Bounds on the spread of a 2πg hole in krypton difluoride

Krypton difluoride, KrF₂, is linear, in the order F–Kr–F along z. It has F–Kr = 1.91 Å. Ĥ is the Coulomb Hamiltonian of 10 electrons (44 more are frozen) in 8 orbitals: 2πg⁴ 4πu⁴ 8σg² of Hartree–Fock (RHF) in cc-pVDZ, and the span of their 3 most occupied MP2 natural virtuals. Its rounded integrals define a finite-basis problem, not the continuum one. Energies are in eV, with totals counted from E(RHF) = −2950.573 Eh. The Fock levels are 2πg −17.20 (100% on F), 4πu −15.54 (60% on F), 8σg −14.01 (97% on F), 6σu 2.61 and 3πg 32.35. Percentages are uncertified weights of orbitals on sets of like atoms and, below, of vectors in excitations i → a of the RHF determinant (only the largest are listed).

ψ is the lowest of 178 ¹Ag states (in D₂h). An electron is suddenly removed from 2πg. Bound the probability F(t) that the ion is left less than t above ψ, from k Lanczos steps on the normalized hole state. Their diagonal and off-diagonal elements a_k and b_k are fixed by its first 2k energy moments (ψ comes from an untimed, verified diagonalization). Bounds are rounded outwards. Widths are taken from the printed bounds; other table entries, intermediate steps and diagnostics use unrounded values.

The 2πg spin orbital has occupation 0.9986, and its hole spreads over 304 ²B₃g states with mean a₁ = 17.485, against Koopmans' 17.20. The variance, b₁² = 7.733², is 38% 4πu 8σg → 6σu, 38% 2πg² → 3πg and 19% 4πu² → 3πg. By Cantelli, F(9) ≤ 7.733²/(7.733² + 8.485²) ≈ 0.454 and F(33) ≥ 15.515²/(7.733² + 15.515²) ≈ 0.801.

With a₂ = 54.507 and b₂ = 22.083, the orthonormal polynomials at t = 21 are p₁ = 3.515/7.733 = 0.4545 and p₂ = (−33.507×0.4545 − 7.733)/22.083 = −1.0398. So a line at 21 can hold at most 1/(1 + 0.4545² + 1.0398²) ≈ 0.438. It does so when the Lanczos matrix is extended to 3×3 with the diagonal element 21 − 22.083×0.4545/(−1.0398) ≈ 30.7, which gives the rounded weights 0.5462 at 13.1, 0.4370 at 21 and 0.0168 at 68.5. By the Chebyshev–Markov–Stieltjes inequalities, its weight below t, without and with that line, encloses the true one: F(21) is in [0.546, 0.984]. No gap is needed.

The chain goes on with (a, b) = (62.5, 32.0), (96.0, 34.4), …, and 32 steps take 3 ms. The table bounds F(t), and its last row the most that any cell of a fine partition of the energy axis can hold:
t | k = 1 | k = 2 | k = 4 | k = 8 | k = 16 | k = 32
9 | [0, 0.454] | [0, 0.171] | [0, 0.033] | [0, 0.001] | [0, 0.001] | [0, 0.001]
13 | [0, 0.749] | [0, 0.531] | [0, 0.273] | [0, 0.005] | [0, 0.001] | [0, 0.001]
15 | [0, 0.907] | [0, 0.867] | [0, 0.856] | [0, 0.838] | [0, 0.160] | [0, 0.001]
17 | [0, 0.997] | [0.037, 0.978] | [0.332, 0.934] | [0.846, 0.864] | [0.860, 0.861] | [0.860, 0.861]
19 | [0.036, 1] | [0.306, 0.982] | [0.639, 0.944] | [0.856, 0.865] | [0.860, 0.861] | [0.860, 0.861]
21 | [0.171, 1] | [0.546, 0.984] | [0.752, 0.952] | [0.858, 0.868] | [0.860, 0.862] | [0.860, 0.861]
25 | [0.485, 1] | [0.771, 0.986] | [0.834, 0.970] | [0.859, 0.892] | [0.861, 0.867] | [0.862, 0.863]
33 | [0.801, 1] | [0.893, 0.991] | [0.901, 0.989] | [0.967, 0.981] | [0.976, 0.978] | [0.977, 0.978]
any one line | ≤ 1 | ≤ 0.98 | ≤ 0.92 | ≤ 0.87 | ≤ 0.87 | ≤ 0.87

Diagonalization (uncertified) finds the main lines 0.86 at 15.03 (86% 2πg hole), 0.11 at 27.49 (60% 4πu 8σg → 6σu), 0.0048 at 43.06 (69% 2πg 8σg² → 6σu²) and 0.010 at 59.70 (53% 2πg² → 3πg). By k = 32, at least 13% of the 2πg hole is provably outside its strongest line.

For each hole, the same bounds on F at a window's two ends bound the weight in it:
hole | occupation | a₁ | b₁ | k | heaviest Ritz line | window | weight in it
2πg | 0.999 | 17.48 | 7.73 | 32 | 0.860 at 15.03 | 13 to 17 | [0.860, 0.861]
4πu | 0.997 | 15.73 | 6.83 | 32 | 0.915 at 13.98 | 12 to 16 | [0.915, 0.916]
8σg | 0.957 | 15.36 | 5.09 | 32 | 0.985 at 14.78 | 13 to 17 | [0.984, 0.985]